A particle in a wavy disc with the harmonics 1 and 3

A hard wall follows (0.6ρ cos t, ρ sin t), with ρ = 1 + 0.2 cos t + 0.15 cos 3t. Bound the lowest eigenvalue λ of the continuum −∇² inside.

Bounds, including those on the sums u and v, are rounded outwards (lower ones down, upper ones up). Percentages come from the printed bounds.

The area is 0.61875π, so Faber–Krahn gives λ ≥ 9.346. In polar coordinates, these two sums solve −∇²ψ = k²ψ exactly, for k = 3.16 and 3.41:

u = J₀(3.16r) + 0.73 J₁(3.16r) cos θ − 0.71 J₂(3.16r) cos 2θ + 0.51 J₃(3.16r) cos 3θ
v = J₀(3.41r) + 0.87 J₁(3.41r) cos θ − 0.69 J₂(3.41r) cos 2θ + 0.46 J₃(3.41r) cos 3θ

Along the part of the wall that symmetry doesn't repeat, with each term rounded to three decimals and left out if that gives zero:

t | r, θ | u on the wall | v on the wall
0° | 0.810, 0.0° | −0.078 + 0.352 − 0.322 + 0.116 = 0.068 | −0.169 + 0.367 − 0.328 + 0.122 = −0.008
15° | 0.825, 24.1° | −0.100 + 0.313 − 0.218 + 0.037 = 0.032 | −0.190 + 0.322 − 0.220 + 0.039 = −0.049
30° | 0.846, 43.9° | −0.131 + 0.237 − 0.013 − 0.084 = 0.009 | −0.219 + 0.239 − 0.013 − 0.088 = −0.081
45° | 0.854, 59.0° | −0.142 + 0.166 + 0.157 − 0.129 = 0.052 | −0.229 + 0.166 + 0.157 − 0.135 = −0.041
60° | 0.871, 70.9° | −0.165 + 0.102 + 0.264 − 0.113 = 0.088 | −0.249 + 0.100 + 0.263 − 0.118 = −0.004
75° | 0.925, 80.9° | −0.233 + 0.043 + 0.326 − 0.069 = 0.067 | −0.308 + 0.039 + 0.318 − 0.071 = −0.022
90° | 1.000, 90.0° | −0.309 + 0.344 = 0.035 | −0.366 + 0.323 = −0.043
105° | 1.031, 99.1° | −0.335 − 0.027 + 0.324 + 0.083 = 0.045 | −0.382 − 0.018 + 0.299 + 0.082 = −0.019
120° | 0.962, 109.1° | −0.274 − 0.077 + 0.271 + 0.136 = 0.056 | −0.340 − 0.065 + 0.260 + 0.138 = −0.007
135° | 0.795, 121.0° | −0.055 − 0.185 + 0.150 + 0.112 = 0.022 | −0.148 − 0.196 + 0.153 + 0.118 = −0.073
150° | 0.596, 136.1° | 0.291 − 0.306 − 0.009 + 0.038 = 0.014 | 0.205 − 0.360 − 0.010 + 0.041 = −0.124
165° | 0.445, 155.9° | 0.564 − 0.362 − 0.099 − 0.008 = 0.095 | 0.502 − 0.445 − 0.109 − 0.009 = −0.061
180° | 0.390, 180.0° | 0.655 − 0.370 − 0.119 − 0.018 = 0.148 | 0.604 − 0.460 − 0.131 − 0.020 = −0.007

A fine grid with a bound on the second derivative proves u ≥ 0.0049 and v ≤ −0.0033 on the whole wall. As v(0) = 1, a nodal domain of v lies inside, so λ ≤ 3.41² = 11.6281. If u were negative somewhere inside, that nodal domain would have the level 3.16², and so by Faber–Krahn an area of at least 0.5791π. For r ≤ 0.25, |Jₘ(x)| ≤ (x/2)ᵐ/m! gives u ≥ J₀(0.79) − 0.349 > 0. The remaining area 0.55625π is too small. So u is positive, and by Barta λ ≥ 3.16² = 9.9856. Linear programs for the coefficients, which must leave a margin for the gaps in the grid, give:

highest order | lower | upper | gap/upper | time
0 | 5.42 | none found | – | 0.3 s
1 | 5.6 | 14.6 | 62% | 0.3 s
2 | 8.8 | 12.3 | 28% | 0.4 s
4 | 10.33 | 11.29 | 8.5% | 0.5 s
7 | 10.63 | 11.01 | 3.5% | 0.8 s
11 | 10.72 | 10.91 | 1.7% | 1.1 s
17 | 10.75 | 10.88 | 1.2% | 1.8 s

The best lower bound, 10.75, beats Faber–Krahn by 15%.